Temple and Schur bounds for Fe₄ as a sulfide-bridged cubane

All 4 sites are Fe³⁺ (s = 5/2). H = Σ J Sᵢ·Sⱼ over 6 bonds (model values, cm⁻¹):
J = 230 on 1–3
J = 200 on 1–2, 1–4, 2–4, 3–4
J = 150 on 2–3
Bound E(S), the lowest energy of total spin S, and find the ground state's spin.

Bounds are rounded outwards (lower ones down, upper ones up), and the squared elements w and the terms of Schur's sum are rounded up. Errors and differences come from the printed numbers.

With S(…) summing spins, H is H₀ = 150 S₂·S₃ + 200 S₁·S(2,3) + 200 S(1,2,3)·S₄ plus V = 30 S₁·S₃. If S(2,3) and S(1,2,3) have spins a and b, H₀ has Kambe's levels ε = −25 a(a+1) + 100 S(S+1) − 3062.5. Also 30 S₁·S₃ ≥ −30×(5/2)×(5/2 + 1) = −262.5.

By Weyl, a sector's nth level is at least its nth ε − 262.5; ρ is this bound for n = 2. Its first Kambe state has ⟨H⟩ = η ≥ E, where each bond of V adds J × projection factors × the dot product of the groups it joins. V's squared elements w to other states follow from 6j symbols, and only nonzero ones are listed. Temple gives E ≥ η − Σw/(ρ − η) if η < ρ. The Schur complement gives E ≥ L if L < ρ and Σ w/(ε − 262.5 − L) ≤ η − L.

S = 0, 6 multiplets: (a, b) = (5, 5/2) at ε = −3812.5, (4, 5/2) at −3562.5, (3, 5/2) at −3362.5, (2, 5/2) at −3212.5, …
  η = −3812.5 + 30×(1/2)×(−15) = −4037.5, and ρ = −3825.
  To (4, 5/2) at −3562.5: w = 30²×275/144 < 1719
  Temple: E ≥ −4037.5 − 1719/212.5 ≥ −4045.59.
  Schur: L = −4045.31 works, as 1719/220.31 ≤ 7.803 ≤ 7.81.

S = 1, 15 multiplets: (a, b) = (5, 5/2) at ε = −3612.5, (5, 7/2) at −3612.5, (4, 3/2) at −3362.5, (4, 5/2) at −3362.5, …
  η = −3612.5 + 30×(1/2)×(−15) = −3837.5. The lowest ε is degenerate, so Weyl's E ≥ −3875 stands.

Diagonalization certifies −4042.8635 ≤ E(0) ≤ −4042.8634. Errors from that upper end, relative to η − E ≈ −4037.5 + 4042.8634 = 5.3634, with Schur and Ritz keeping the lowest Kambe states exactly:
  Weyl: ≥ −4075 (599%)
  Temple: ≥ −4045.59 (51%)
  1 state: ≥ −4045.31 (46%), ≤ −4037.5 (100%)
  2 states: ≥ −4042.927 (1.2%), ≤ −4042.70 (3.0%)
  3 states: ≥ −4042.8649 (0.028%), ≤ −4042.8596 (0.071%)
Second-order perturbation theory, −4037.5 − 1719/250 ≈ −4044.38, is too low by 28% of η − E.

For other spins Weyl gives E(2) ≥ −3475 from (5, 5/2), E(3) ≥ −2875 from (5, 5/2), E(4) ≥ −2075 from (5, 5/2), and no less for the rest. So S = 0 is lowest, by between −3875 + 4042.8634 = 167.8634 and −3837.5 + 4042.8635 = 205.3635 cm⁻¹.